Where Temple's bound loses for ³Σ⁺ and ³Π in LiHe₂H⁶⁺ (line with spacings R, 3R/2 and R, R = 1.25 bohr)

Two electrons move in the continuum around fixed nuclei: Li, H, He(1) and He(2) lie on a line in that order, with spacings R, 3R/2 and R, where R = 1.25. In atomic units Ĥ = h₁ + h₂ + 1/r₁₂, with h = −∇²/2 − 3/r_Li − 1/r_H − 2/r_He(1) − 2/r_He(2). Energies omit the nuclear repulsion, 3/1.25 + 4/1.25 + 2/1.875 + 2/3.125 + 6/3.125 + 6/4.375 ≈ 10.598. The point group is C∞v, of whose rotations about the z axis only multiples of 45° are used to sort the states. In each of the sectors ³Σ⁺ (totally symmetric) and ³Π (transforming like x), the levels are E₀ ≤ E₁ ≤ …, with each multiplet counted once. How is a trial function's residual spread over kinetic energy, and what does weighting it gain?

Bounds are rounded outwards (lower ones and ρ down, upper ones up), and gaps and percentages come from the printed numbers. Gaps, w and w·m are rounded up, and shares of ‖r‖² down.

Certified lower bounds on the levels of h include −6.434 (1σ), −5.261 (2σ), −4.137 (3σ), −3.693 (4σ), −2.990 (1π), −2.744 (2π) and −2.141 (3π). Their sums bound the levels of Ĥ, as the repulsion is positive. Bazley's projection, 1/r₁₂ ≥ (Q r₁₂ Q)⁻¹ with Q spanned by the pairs of 33 orbitals, restores part of it:

sector | some low configurations without repulsion | Bazley's E₀ ≥ | Bazley's E₁ ≥
³Σ⁺ | 1σ 2σ −11.695, 1σ 3σ −10.571, 1σ 4σ −10.127 | −11.399 | −10.233
³Π | 1σ 1π −9.424, 1σ 2π −9.178, 1σ 3π −8.575 | −9.027 | −8.637

For a normalized ψ of K symmetrized correlated Gaussians, λ = ⟨Ĥ⟩ is an upper bound and r = (Ĥ − λ)ψ is the residual. If λ < ρ ≤ E₁, then (Ĥ − E₀)(Ĥ − ρ) ≥ 0, which gives Temple's E₀ ≥ λ − ‖r‖²/(ρ − λ). Even with half its kinetic energy, h is certified to stay above −14. So with T the electrons' kinetic energy and any s > 0, Ĥ + c ≥ (T + s)/2 for c = 28 + s/2. Dividing the product by Ĥ + c discounts the residual's short wavelengths, and gives the weighted bound E₀ ≥ λ − μ(ρ + c)/(ρ − λ) for a certified μ ≥ 2⟨r|(T + s)⁻¹|r⟩. Both norms are rounded up far enough to cover the rounding of λ.

Both norms come from m(t) = ⟨r|exp(−tT)|r⟩, in which kinetic energies above about 1/t are damped: ‖r‖² = m(0), and μ must be at least 2∫exp(−st)m(t)dt over t > 0. That integrand is convex, so trapezoids overestimate it, and any μ ≥ Σ w·m will do. The weight w is exp(−st) times the lengths of the intervals beside t, with 2/s for the unbounded one. Each sector's first table has m for several bases, and that sum for the largest, all rounded up. Its second compares some smaller bases' gaps with their error, estimated by the height δ of their λ above the best one.

³Σ⁺ has ρ = −10.233, s = 10 and c = 33:

t | m, K = 16 | m, K = 64 | m, K = 256 | w | w·m
0 | 10.9 | 2.29 | 0.349 | 1.00×10⁻⁶ | 3.49×10⁻⁷
1×10⁻⁶ | not computed | not computed | 0.0362 | 5.00×10⁻⁶ | 1.81×10⁻⁷
5×10⁻⁶ | not computed | not computed | 0.00947 | 1.90×10⁻⁵ | 1.80×10⁻⁷
2×10⁻⁵ | not computed | 0.450 | 0.00342 | 9.50×10⁻⁵ | 3.25×10⁻⁷
0.0001 | 5.17 | 0.140 | 0.00116 | 0.000480 | 5.57×10⁻⁷
0.0005 | 2.20 | 0.0421 | 0.000351 | 0.00190 | 6.67×10⁻⁷
0.002 | 0.815 | 0.0152 | 0.000127 | 0.00932 | 1.19×10⁻⁶
0.01 | 0.231 | 0.00389 | 3.56×10⁻⁵ | 0.0435 | 1.55×10⁻⁶
0.05 | 0.0400 | 0.000691 | 5.96×10⁻⁶ | 0.116 | 6.92×10⁻⁷
0.2 | 0.00678 | 0.000106 | 8.10×10⁻⁷ | 0.0474 | 3.84×10⁻⁸

The sum is at most 5.73×10⁻⁶. With μ = 5.75×10⁻⁶ and λ = −11.388049 the gap is 5.75×10⁻⁶·22.767/1.155049 ≤ 0.000114, against Temple's 0.349/1.155049 ≤ 0.303. So E₀ ∈ [−11.388163, −11.388049].

K | λ | δ | ‖r‖² | μ | Temple gap/δ | weighted gap/δ
1 | −10.273 | 1.12 | 28.0 | 1.18 | 625 | 600
2 | −10.828 | 0.560 | 27.8 | 0.563 | 83 | 38
4 | −11.140 | 0.248 | 28.0 | 0.406 | 124 | 41
8 | −11.306 | 0.0820 | 18.8 | 0.132 | 214 | 34
16 | −11.370 | 0.0180 | 10.9 | 0.0304 | 533 | 34

³Π has ρ = −8.637, s = 10 and c = 33 (its Gaussians also reach ³Φ, which Bazley's bound puts above −8.034):

t | m, K = 16 | m, K = 64 | m, K = 256 | w | w·m
0 | 7.07 | 1.85 | 0.512 | 5.00×10⁻⁶ | 2.56×10⁻⁶
5×10⁻⁶ | not computed | not computed | 0.0190 | 2.00×10⁻⁵ | 3.80×10⁻⁷
2×10⁻⁵ | not computed | 0.291 | 0.00801 | 9.50×10⁻⁵ | 7.61×10⁻⁷
0.0001 | 2.44 | 0.0972 | 0.00340 | 0.000480 | 1.64×10⁻⁶
0.0005 | 0.787 | 0.0318 | 0.00145 | 0.00190 | 2.76×10⁻⁶
0.002 | 0.316 | 0.0127 | 0.000627 | 0.00932 | 5.85×10⁻⁶
0.01 | 0.106 | 0.00409 | 0.000204 | 0.0435 | 8.88×10⁻⁶
0.05 | 0.0267 | 0.000897 | 4.57×10⁻⁵ | 0.116 | 5.31×10⁻⁶
0.2 | 0.00527 | 0.000140 | 6.96×10⁻⁶ | 0.0474 | 3.30×10⁻⁷

The sum is at most 2.85×10⁻⁵. With μ = 2.85×10⁻⁵ and λ = −9.01691 the gap is 2.85×10⁻⁵·24.363/0.37991 ≤ 0.00183, against Temple's 0.512/0.37991 ≤ 1.35. So E₀ ∈ [−9.01874, −9.01691].

K | λ | δ | ‖r‖² | μ | Temple gap/δ | weighted gap/δ
2 | −8.767 | 0.250 | 23.3 | 0.295 | 717 | 221
4 | −8.916 | 0.101 | 16.5 | 0.0956 | 586 | 83
8 | −8.978 | 0.0389 | 12.6 | 0.0523 | 950 | 96
16 | −9.006 | 0.0109 | 7.07 | 0.0143 | 1758 | 87

At most 2.72 m(t) of ‖r‖² can lie at kinetic energies T < 1/t, so the rest lies higher. That share is shown for the largest basis, using a lower bound on its ‖r‖². The table also gives the factors by which the error and the two norms fall as K grows, and the enclosure's width relative to the ionization energy (the ion's ground energy, from a separate trial function, less this level's upper bound: −6.427 + 11.388 = 4.961 for ³Σ⁺, −6.427 + 9.016 = 2.589 for ³Π).

sector | share of ‖r‖² | K | δ falls by | μ by | ‖r‖² by | width | seconds for the largest basis
³Σ⁺ | 1 − 2.72·0.0362/0.348 ≥ 71% at T > 1000000 | 4 → 16 | 14 | 13 | 2.6 | 0.0023% | 24
³Π | 1 − 2.72·0.0190/0.511 ≥ 89% at T > 200000 | 4 → 16 | 9.3 | 6.7 | 2.3 | 0.071% | 52